Choosing operators to bound an observable: 6 electrons in 5 orbitals of formaldehyde oxide with its C–O2 bond stretched to 2.05 Å

Formaldehyde oxide (CH₂O₂, SMILES C=[O+][O-], with its heavy atoms numbered from the left), with its C–O2 bond stretched from 1.25 to 2.05 Å. Bond lengths in Å: C–H4 1.08. We keep 6 electrons in 5 localized RHF/cc-pVDZ orbitals, and freeze the other 18. Filled in the mean field: 1 = σ(C–H4), 2 = p(O2), 3 = sp(C). Empty: 4 = p(C), 5 = σ*(C–H4).

Let a_p and b_p remove an up and a down electron from orbital p, and E_pq = a_p†a_q + b_p†b_q. Then H = Σ h_pq E_pq + ½ Σ (pq|rs) (E_pq E_rs − δ_qr E_ps) is defined by these rounded integrals, with h_pq = h_qp and (pq|rs) = (qp|rs) = (rs|pq). Any others are set to zero. That can drop small repulsion integrals, apart from their mean field, which we add to h. With that and the rounding, this H is only a model of the active space. Energies are in millihartree.
h11 = −2699, h22 = −2469, h33 = −2607, h44 = −2346, h55 = −1807, h13 = −164, h15 = −235, h24 = −2, h35 = −39
(11|11) = 709, (11|22) = 208, (11|33) = 419, (11|44) = 497, (11|55) = 639, (22|22) = 809, (22|33) = 344, (22|44) = 252, (22|55) = 210, (33|33) = 599, (33|44) = 513, (33|55) = 425, (44|44) = 606, (44|55) = 484, (55|55) = 633
(13|13) = 21, (14|14) = 40, (15|15) = 152, (23|23) = 6, (24|24) = 9, (34|34) = 61, (35|35) = 27, (45|45) = 28
(11|13) = 28, (11|15) = 7, (11|24) = 22, (11|35) = 35, (22|13) = −5, (22|15) = 26, (22|24) = −61, (22|35) = −9, (33|13) = 23, (33|15) = 98, (33|24) = 15, (33|35) = −3, (44|13) = 23, (44|15) = 116, (44|24) = 28, (44|35) = 6, (55|13) = 20, (55|15) = −11, (55|24) = 21, (55|35) = 26
(12|14) = 2, (12|45) = 2, (13|15) = 11, (13|24) = 3, (13|35) = 19, (14|23) = 3, (14|25) = 2, (14|34) = 26, (14|45) = 29, (15|24) = 6, (15|35) = −6, (23|34) = 9, (23|45) = 2, (25|45) = 2, (34|45) = 19

E₀ is the lowest energy of this finite-basis H for 6 electrons with total spin 0. ⟨H⟩ is linear in the moments γ_pq = ⟨E_pq⟩ and Γ(pq|rs) = ⟨E_pq E_rs⟩ − δ_qr γ_ps, the spin-free one- and two-electron reduced density matrices (RDMs). As H is real, we can take the state to be real, with γ_pq = γ_qp and Γ(pq|rs) = Γ(rs|pq) = Γ(qp|sr). Minimizing ⟨H⟩ over all values of the moments that meet a chosen set of necessary conditions is a semidefinite program, and gives a lower bound (the variational 2-RDM method, or bootstrap).

Our operators are the excitations E_pq, the triplet excitations M_pq = √6 b_p†a_q, the singlet pairs S_pq = b_q a_p + b_p a_q, the triplet pairs T_pq = √6 a_q a_p, the hole pairs S† and T†, and c_p = √2 a_p and c†. The square roots only clear fractions. Averaging a state over all directions of its spin leaves γ and Γ unchanged, so we always do so, for trial states too. Then γ and Γ determine the averages of our operators' products. Normal ordering gives
⟨E_pq†E_rs⟩ = δ_pr γ_qs + Γ(qp|rs)
⟨M_pq†M_rs⟩ = 3δ_pr γ_qs − Γ(qp|rs) − 2Γ(qs|rp)
⟨S_pq†S_rs⟩ = Γ(pr|qs) + Γ(ps|qr)
For holes, add 2δ_pq w_rs + 2δ_rs w_pq − δ_ps w_rq − δ_rq w_ps to each Γ(pq|rs), where w = δ − γ.

The N-representability conditions that we impose are:
- Sum rules, two for the number of electrons and one for the total spin: Σ γ_pp = 6, Σ_r Γ(pq|rr) = 5γ_pq and Σ_r Γ(pr|rq) = −γ_pq.
- Box bounds: 0 ≤ γ_pp ≤ 2, 0 ≤ Γ(pp|qq) ≤ 4, and any other γ is within ±1 and Γ within ±2.
- ⟨A†A⟩ ≥ 0 for each single operator A above.
- The square O†O has ⟨O†O⟩ ≥ 0 for every real combination O of the operators in a chosen basis, so that their moment matrix ⟨A†B⟩ is positive semidefinite. It has a block for each type of operator, and the constant 1 counts as type E. Complete blocks give the P (S, T), Q (S†, T†) and G (E, M) conditions.

This H is small enough to diagonalize, so we do that first. To make a trial state, we take the main kets of the exact lowest state, and optimize and round their amplitudes. This trial state, which we don't normalize, gives an upper bound. In its kets, pq creates the singlet pair a_p†b_q† + a_q†b_p†, and pp creates a_p†b_p†.
ψ = 100|11 22 33⟩ − 13|11 22 44⟩ − 9|22 33 55⟩ − 3|22 33 44⟩ − |11 22 55⟩ + |13 22 44⟩ − |13 22 55⟩ + |22 44 55⟩
Its energy is U ≈ −9626.558, and its correlation energy, counted from its first ket, is 24. The orbitals hold 1.98, 2.00, 1.97, 0.04 and 0.02 electrons, each rounded separately. By the gap we mean U minus the lower bound, and by a gain or loss a rise or fall of the lower bound. We also solve with complete blocks beforehand, and use that bound and E₀ to judge our progress and decide when to stop.

We want to bound X = γ55 in the lowest state with this number and spin. It is the number of electrons in orbital 5, and is 0.0166 in ψ. That lowest state has ⟨H⟩ ≤ U, so we add that to the conditions, and find the least and the greatest X that they allow. We start from 47 operators, add 12 by a greedy search for the energy's bound, and drop 19 that add little to it. That gives this basis:
Block E: all but E12, E21, E22, E25, E32, E41, E42, E52 and E53
Block M: M11, M14, M15, M24, M31, M33, M34, M43, M44, M51, M55
Block S: S11, S15, S33, S44, S55
Block S†: S11†, S15†, S22†, S24†, S33†, S44†, S55†

We first find the interval that complete blocks allow, so that we can stop if ours gets nearly as narrow. At each step we look for single operators or groups of up to three that would rule out the solution at either end, and shortlist them by cheap estimates that use ψ. We try each candidate by solving for both ends again, and keep the one that narrows the interval most per operator. Those that we show or work through are picked afterwards: the winner, the best for each end and for the energy, and a sample that favours the better ones. We give each with the lowest eigenvalue that its block would have at each end's solution, and with what it would gain for the energy's own lower bound. The ends are rounded outwards, and their rises and falls follow from the rounded ends. Choices are made before rounding, and ties or very near ties are broken arbitrarily. Gains, losses and computed bounds follow from the rounded gaps, so a very small gain or loss shows as zero. Moments, matrix entries, weights and other diagnostics are each rounded from unrounded values, so they can disagree in the last digits, or show as zero when small. Numbers are computed in floating point unless they are called proved. Proved bounds are also rounded outwards, and the proof rounds U up. By the minimizer we mean the optimal moments, taken near their analytic centre if they aren't unique.

Step 1. Now 0.0027 ≤ X ≤ 0.0628, and the gap is 8.85. We try 21 candidates, and show 8.
The solution with the greatest X has Γ(15|35) = 0.25 (0.02 in ψ; coefficient −12 in ⟨H⟩, counting every term with this moment), Γ(14|34) = −0.22 (−0.02 in ψ; coefficient 52 in ⟨H⟩), Γ(11|33) = 3.80, Γ(13|31) = −1.89, Γ(44|44) = 0.07, Γ(45|45) = 0.032 and Γ(55|55) = 0.06. For O = S55 − 0.9 S44 − 0.4 S13,
⟨O†O⟩ = 2Γ(55|55) + 1.62Γ(44|44) + 0.16[Γ(11|33) + Γ(13|31)] − 3.6Γ(45|45) − 1.6Γ(15|35) + 1.44Γ(14|34) = 0.12 + 0.11 + 0.31 − 0.12 − 0.40 − 0.32 = −0.30, against 0.32 in ψ.
add | eigenvalue at the least X | at the greatest | rise of the least X | fall of the greatest | gain for the energy
M13 | −0.026 | −0.12 | 0.0004 | 0.0056 | 1.35
M25 | −0.019 | −0.016 | 0.0000 | 0.0000 | 0.00
M41 | −0.043 | −0.10 | 0.0009 | 0.0062 | 1.62
M45 | −0.00085 | −0.020 | 0.0001 | 0.0008 | 0.07
S13 | −0.022 | −0.18 | 0.0005 | 0.0085 | 1.85
S24 | −0.12 | −0.094 | 0.0002 | 0.0005 | 0.22
S35 | −0.00085 | −0.017 | 0.0001 | 0.0001 | 0.17
T12†, T23† | −0.020 | −0.011 | 0.0007 | 0.0003 | 0.39
We keep S13, which takes a singlet pair from σ(C–H4) and sp(C).

Step 2. Now 0.0032 ≤ X ≤ 0.0543, and the gap is 7.00. We try 21 candidates, and show 7.
The solution with the greatest X has Γ(11|33) = 3.80 (3.90 in ψ) and γ13 = 0.026 (−0.001 in ψ; coefficient −328 in ⟨H⟩). For A = S13†, B = S11† and C = S44†,
⟨A†A⟩ = 2 − γ11 − γ33 + Γ(11|33) + Γ(13|31) = 0.038
⟨A†B⟩ = −2γ13 + 2Γ(11|13) = −0.057, ⟨B†B⟩ = 4 − 4γ11 + 2Γ(11|11) = 0.11
⟨A†C⟩ = 2Γ(14|34) = −0.35, ⟨B†C⟩ = 2Γ(14|14) = −0.26, ⟨C†C⟩ = 4 − 4γ44 + 2Γ(44|44) = 3.84
So O = A + 0.6B + 0.1C has ⟨O†O⟩ = −0.054, against 0.028 in ψ.
add | at the least | at the greatest | rise | fall | energy
E25 | −0.046 | −0.040 | 0.0002 | 0.0004 | 0.21
E32 | −0.0047 | −0.00032 | 0.0001 | 0.0001 | 0.02
E42 | −0.0065 | −0.0044 | 0.0006 | 0.0008 | 0.28
M41 | −0.033 | −0.068 | 0.0010 | 0.0049 | 1.58
S35 | −0.0023 | −0.035 | 0.0001 | 0.0033 | 0.48
S13† | −0.019 | −0.068 | 0.0008 | 0.0071 | 1.87
T14†, T25† | −0.0049 | −0.0084 | 0.0002 | 0.0004 | 0.30
We keep S13†, which puts a singlet pair into σ(C–H4) and sp(C).

Step 3. Now 0.0040 ≤ X ≤ 0.0472, and the gap is 5.13. We try 22 candidates, and show 7.
The solution with the least X has Γ(13|33) = 0.010 (0.001 in ψ; coefficient 46 in ⟨H⟩) and γ33 = 1.958 (1.966 in ψ). For A = M13, B = M33 and C = M31,
⟨A†A⟩ = 3γ33 − 2Γ(11|33) − Γ(13|31) = 0.012
⟨A†B⟩ = −3Γ(13|33) = −0.030, ⟨B†B⟩ = 3γ33 − 3Γ(33|33) = 0.016
⟨A†C⟩ = −3Γ(13|13) = −0.033, ⟨B†C⟩ = 3γ13 − 3Γ(13|33) = −0.024, ⟨C†C⟩ = 3γ11 − 2Γ(11|33) − Γ(13|31) = 0.12
So O = A + 0.9B + 0.4C has ⟨O†O⟩ = −0.054, against 0.036 in ψ.
add | at the least | at the greatest | rise | fall | energy
E53 | −0.00015 | −0.0032 | 0.0000 | 0.0004 | 0.03
M13 | −0.030 | −0.041 | 0.0018 | 0.0036 | 1.42
M25, M54 | −0.14 | −0.12 | 0.0002 | 0.0005 | 0.17
M41 | −0.011 | −0.015 | 0.0004 | 0.0007 | 0.33
M53 | −0.00051 | −0.010 | 0.0001 | 0.0009 | 0.11
T12†, T23† | −0.018 | −0.028 | 0.0012 | 0.0022 | 0.69
T12†, T23†, T25† | −0.019 | −0.033 | 0.0012 | 0.0023 | 0.71
We keep M13, which moves an electron from sp(C) to σ(C–H4) and flips its spin.

Step 4. Now 0.0058 ≤ X ≤ 0.0436, and the gap is 3.71. We try 21 candidates, and show 8.
The solution with the least X has Γ(25|45) = −0.053 (0.00 in ψ; coefficient 4 in ⟨H⟩), γ44 = 0.04, γ55 = 0.006, Γ(22|55) = 0.011, Γ(25|52) = −0.01, Γ(44|55) = 0.01 and Γ(45|54) = 0.00. For O = M25 − 0.7 M54,
⟨O†O⟩ = [3γ55 − 2Γ(22|55) − Γ(25|52)] + 0.49[3γ44 − 2Γ(44|55) − Γ(45|54)] + 4.2Γ(25|45) = 0.006 + 0.049 − 0.223 = −0.168, against 0.052 in ψ.
add | at the least | at the greatest | rise | fall | energy
E32 | −0.00030 | −0.00044 | 0.0000 | 0.0000 | 0.01
E42 | −0.0033 | −0.0036 | 0.0005 | 0.0007 | 0.28
E53 | −0.00023 | −0.0044 | 0.0000 | 0.0003 | 0.05
M25, M54 | −0.11 | −0.14 | 0.0002 | 0.0009 | 0.22
M35 | −0.036 | −0.082 | 0.0006 | 0.0023 | 0.55
M54 | −0.0040 | −0.032 | 0.0000 | 0.0004 | 0.06
S24 | −0.085 | −0.085 | 0.0002 | 0.0005 | 0.16
T14†, T25† | −0.0017 | −0.0033 | 0.0000 | 0.0001 | 0.06
We keep M35, which moves an electron from σ*(C–H4) to sp(C) and flips its spin.

Step 5. Now 0.0064 ≤ X ≤ 0.0413, and the gap is 3.16. We try 20 candidates, and show 10.
The solution with the greatest X has Γ(22|44) = 0.096 (0.071 in ψ). For A = M24, B = M42 and C = M51,
⟨A†A⟩ = 3γ44 − 2Γ(22|44) − Γ(24|42) = 0.0010
⟨A†B⟩ = −3Γ(24|24) = 0.099, ⟨B†B⟩ = 3γ22 − 2Γ(22|44) − Γ(24|42) = 5.84
⟨A†C⟩ = −2Γ(14|25) − Γ(15|24) = 0.072, ⟨B†C⟩ = −2Γ(12|45) − Γ(15|42) = 0.01, ⟨C†C⟩ = 3γ11 − 2Γ(11|55) − Γ(15|51) = 5.87
So O = A − 0.02B − 0.01C has ⟨O†O⟩ = −0.0015, against 0.0030 in ψ.
add | at the least | at the greatest | rise | fall | energy
E41 | −0.0018 | −0.0058 | 0.0002 | 0.0016 | 0.18
E21 | −0.0027 | −0.0082 | 0.0004 | 0.0014 | 0.34
E25 | −0.041 | −0.053 | 0.0003 | 0.0006 | 0.20
E42 | −0.0036 | −0.0045 | 0.0007 | 0.0009 | 0.30
M21 | −0.0047 | −0.0057 | 0.0001 | 0.0001 | 0.04
M42 | −0.0017 | −0.0021 | 0.0002 | 0.0003 | 0.08
M54 | −0.00036 | 0 | 0.0000 | 0.0000 | 0.00
S22 | −0.00064 | −0.0011 | 0.0001 | 0.0000 | 0.02
S24 | −0.093 | −0.10 | 0.0003 | 0.0006 | 0.19
S12†, S45† | −0.0029 | −0.0037 | 0.0002 | 0.0002 | 0.07
We keep E41, which moves an electron from σ(C–H4) to p(C).

Step 6. Now 0.0066 ≤ X ≤ 0.0397, and the gap is 2.984. We try 20 candidates, and show 9.
The solution with the greatest X has γ11 = 1.960 (1.982 in ψ) and Γ(12|45) = −0.013 (0.000 in ψ; coefficient 4 in ⟨H⟩). For A = E21 and B = E45,
⟨A†A⟩ = γ11 + Γ(12|21) = 0.0019
⟨A†B⟩ = Γ(12|45) = −0.0126, ⟨B†B⟩ = γ55 + Γ(45|54) = 0.020
So O = A + 0.5B has ⟨O†O⟩ = −0.0057, against 0.0041 in ψ.
add | at the least | at the greatest | rise | fall | energy
E21 | −0.0035 | −0.0091 | 0.0005 | 0.0016 | 0.384
E25 | −0.043 | −0.052 | 0.0003 | 0.0006 | 0.213
E32 | −0.0012 | −0.00083 | 0.0000 | 0.0000 | 0.012
E42 | −0.0038 | −0.0045 | 0.0007 | 0.0011 | 0.331
M21 | −0.0030 | −0.0048 | 0.0000 | 0.0001 | 0.027
M42 | −0.0017 | −0.0020 | 0.0001 | 0.0003 | 0.075
S35 | −0.0024 | −0.010 | 0.0001 | 0.0003 | 0.047
T12†, T23† | −0.0045 | −0.010 | 0.0003 | 0.0011 | 0.210
T14†, T25†, T34† | −0.0052 | −0.010 | 0.0004 | 0.0007 | 0.268
We keep E21, which moves an electron from σ(C–H4) to p(O2).

Step 7. Now 0.0071 ≤ X ≤ 0.0381, and the gap is 2.600. We try 20 candidates, and show 9.
The solution with the least X has γ55 = 0.007 (0.017 in ψ) and Γ(23|45) = −0.005 (0.000 in ψ; coefficient 4 in ⟨H⟩). For A = M25, B = M34 and C = M43,
⟨A†A⟩ = 3γ55 − 2Γ(22|55) − Γ(25|52) = 0
⟨A†B⟩ = −2Γ(23|45) − Γ(25|43) = 0.0095, ⟨B†B⟩ = 3γ44 − 2Γ(33|44) − Γ(34|43) = 0.101
⟨A†C⟩ = −2Γ(24|35) − Γ(25|34) = 0, ⟨B†C⟩ = −3Γ(34|34) = 0.756, ⟨C†C⟩ = 3γ33 − 2Γ(33|44) − Γ(34|43) = 5.88
So O = A − 0.8B + 0.1C has ⟨O†O⟩ = −0.013, against 0.0005 in ψ.
add | at the least | at the greatest | rise | fall | energy
E25 | −0.017 | −0.024 | 0.0003 | 0.0004 | 0.156
E42 | −0.0033 | −0.0038 | 0.0006 | 0.0010 | 0.296
E53 | −0.00015 | −0.0015 | 0.0001 | 0.0004 | 0.040
M25 | −0.0076 | 0 | 0.0000 | 0.0000 | 0.000
S24 | −0.040 | −0.043 | 0.0001 | 0.0002 | 0.063
S35 | −0.0020 | −0.0093 | 0.0001 | 0.0003 | 0.036
T12†, T23†, T25† | −0.0040 | −0.0077 | 0.0003 | 0.0009 | 0.163
T12†, T23†, T34† | −0.0047 | −0.0082 | 0.0003 | 0.0008 | 0.167
T12†, T45† | −0.0027 | −0.0028 | 0.0002 | 0.0002 | 0.099
We keep E42, which moves an electron from p(O2) to p(C).

Step 8. Now 0.0077 ≤ X ≤ 0.0371, and the gap is 2.304. We try 20 candidates, and show 7.
The solution with the greatest X has Γ(24|42) = −0.043 (−0.035 in ψ; coefficient 9 in ⟨H⟩) and Γ(24|35) = −0.05 (0.00 in ψ; coefficient 0 in ⟨H⟩). For A = E24, B = E15 and C = E53,
⟨A†A⟩ = γ44 + Γ(24|42) = 0.0018
⟨A†B⟩ = Γ(15|42) = 0.0063, ⟨B†B⟩ = γ55 + Γ(15|51) = 0.036
⟨A†C⟩ = Γ(24|35) = −0.053, ⟨B†C⟩ = Γ(15|35) = 0.04, ⟨C†C⟩ = γ33 + Γ(35|53) = 1.94
So O = A − 0.2B + 0.03C has ⟨O†O⟩ = −0.0012, against 0.0022 in ψ.
add | at the least | at the greatest | rise | fall | energy
E52 | −0.000057 | −0.000069 | 0.0000 | 0.0000 | 0.000
E53 | −0.00035 | −0.0026 | 0.0001 | 0.0006 | 0.052
M21 | −0.00072 | 0 | 0.0001 | 0.0000 | 0.000
M25, M54 | −0.025 | −0.050 | 0.0001 | 0.0001 | 0.036
M53 | −0.0014 | −0.0034 | 0.0001 | 0.0003 | 0.033
S35 | −0.0021 | −0.0084 | 0.0002 | 0.0003 | 0.055
T12†, T23† | −0.0017 | −0.0042 | 0.0001 | 0.0004 | 0.062
We keep E53, which moves an electron from sp(C) to σ*(C–H4).

Step 9. Now 0.0078 ≤ X ≤ 0.0365, and the gap is 2.252. We try 19 candidates, and show 9.
The solution with the least X has Γ(25|45) = −0.017 (0.000 in ψ; coefficient 4 in ⟨H⟩), γ55 = 0.008 (0.017 in ψ), γ44 = 0.037, Γ(25|52) = −0.008 and Γ(45|54) = −0.004. For O = E25 + 0.4 E54,
⟨O†O⟩ = [γ55 + Γ(25|52)] + 0.16[γ44 + Γ(45|54)] + 0.8Γ(25|45) = 0.0000 + 0.0053 − 0.0136 = −0.0083, against 0.0056 in ψ.
add | at the least | at the greatest | rise | fall | energy
E12 | −0.000071 | −0.000039 | 0.0000 | 0.0000 | 0.003
E25 | −0.0080 | −0.016 | 0.0001 | 0.0002 | 0.052
E32 | −0.00022 | −0.00022 | 0.0000 | 0.0001 | 0.008
M21 | −0.00065 | 0 | 0.0000 | 0.0000 | 0.000
M25, M54 | −0.022 | −0.046 | 0.0001 | 0.0002 | 0.035
M53 | −0.0014 | −0.0014 | 0.0001 | 0.0001 | 0.032
S22 | −0.000002 | −0.000022 | 0.0000 | 0.0000 | 0.000
S35 | −0.0019 | −0.0067 | 0.0001 | 0.0002 | 0.042
S12†, S25† | 0 | −0.0017 | 0.0000 | 0.0001 | 0.012
We keep E25, which moves an electron from σ*(C–H4) to p(O2).

Step 10. Now 0.0079 ≤ X ≤ 0.0363, and the gap is 2.200. We try 18 candidates, and show 10.
The solution with the least X has γ55 = 0.008 (0.017 in ψ) and Γ(25|52) = −0.008 (−0.017 in ψ; coefficient 0 in ⟨H⟩). For A = M25, B = M34 and C = M43,
⟨A†A⟩ = 3γ55 − 2Γ(22|55) − Γ(25|52) = 0.0003
⟨A†B⟩ = −2Γ(23|45) − Γ(25|43) = 0.0041, ⟨B†B⟩ = 3γ44 − 2Γ(33|44) − Γ(34|43) = 0.1012
⟨A†C⟩ = −2Γ(24|35) − Γ(25|34) = 0.005, ⟨B†C⟩ = −3Γ(34|34) = 0.755, ⟨C†C⟩ = 3γ33 − 2Γ(33|44) − Γ(34|43) = 5.88
So O = A − 0.6B + 0.07C has ⟨O†O⟩ = −0.0021, against 0.00059 in ψ.
add | at the least | at the greatest | rise | fall | energy
E32 | −0.00027 | −0.00031 | 0.0000 | 0.0001 | 0.013
E52 | −0.000002 | −0.000006 | 0.0000 | 0.0000 | 0.000
S35 | −0.0017 | −0.0071 | 0.0001 | 0.0002 | 0.060
M21, M23, M25 | −0.0030 | −0.0077 | 0.0001 | 0.0008 | 0.111
M25 | −0.0018 | −0.00016 | 0.0000 | 0.0000 | 0.000
M42 | −0.00045 | −0.00068 | 0.0000 | 0.0001 | 0.024
S22 | 0 | −0.000021 | 0.0000 | 0.0000 | 0.000
T13, T15 | −0.00043 | −0.00024 | 0.0001 | 0.0000 | 0.033
T13, T15, T35 | −0.00085 | −0.0011 | 0.0001 | 0.0001 | 0.063
T12†, T23†, T25† | −0.0016 | −0.0037 | 0.0001 | 0.0007 | 0.107
We keep S35, which takes a singlet pair from sp(C) and σ*(C–H4).

Step 11. Now 0.0080 ≤ X ≤ 0.0361, and the gap is 2.140. We try 15 candidates, and show 6.
The solution with the least X has Γ(22|35) = 0.025 (0.000 in ψ; coefficient −18 in ⟨H⟩). For A = M25, B = M23 and C = M21,
⟨A†A⟩ = 3γ55 − 2Γ(22|55) − Γ(25|52) = 0.0004
⟨A†B⟩ = 3γ35 − 2Γ(22|35) − Γ(23|52) = −0.0022, ⟨B†B⟩ = 3γ33 − 2Γ(22|33) − Γ(23|32) = 0.0013
⟨A†C⟩ = 3γ15 − Γ(12|25) − 2Γ(15|22) = −0.0006, ⟨B†C⟩ = 3γ13 − Γ(12|23) − 2Γ(13|22) = −0.0015, ⟨C†C⟩ = 3γ11 − 2Γ(11|22) − Γ(12|21) = 0.001
So O = A + 0.9B + 0.7C has ⟨O†O⟩ = −0.0047, against 0 in ψ.
add | at the least | at the greatest | rise | fall | energy
E32 | −0.00025 | −0.00029 | 0.0000 | 0.0001 | 0.013
M21, M23, M25 | −0.0022 | −0.0079 | 0.0001 | 0.0008 | 0.112
M25 | −0.000005 | −0.00029 | 0.0000 | 0.0000 | 0.000
S22 | −0.00023 | −0.00035 | 0.0000 | 0.0000 | 0.001
S12†, S34† | −0.0017 | −0.00023 | 0.0000 | 0.0000 | 0.001
T12†, T23†, T25† | −0.0013 | −0.0038 | 0.0001 | 0.0008 | 0.113
We keep M21, M23 and M25.

We have added 13 operators. We stop here, because little is left to gain in this way. A greedy search for the energy's bound, in which we allow larger groups, would have added E21, E25, E41, E42, E53, M13, M35, S13, S35, S13†, T12†, T23† and T25† instead.
basis | least X | greatest X | energy's gap
chosen for X | 0.0081 | 0.0353 | 2.028
chosen for the energy | 0.0081 | 0.0353 | 2.027
complete | 0.0084 | 0.0341 | 1.838

For a proof, we bound H + fX from below with our basis, where 1/|f| is about the multiplier of the energy condition at each end. The certificates, rounded to rational numbers and verified in exact arithmetic, prove that in every state with this number and spin:
⟨H⟩ + 450X ≥ −9622.885, so ⟨H⟩ ≤ −9626.557 gives X ≥ 0.0081.
⟨H⟩ − 230X ≥ −9634.665, so ⟨H⟩ ≤ −9626.557 gives X ≤ 0.0353.
So we have proved 0.0081 ≤ X ≤ 0.0353 in the lowest state of this H with this number and spin. The exact state from our earlier diagonalization has X ≈ 0.0165.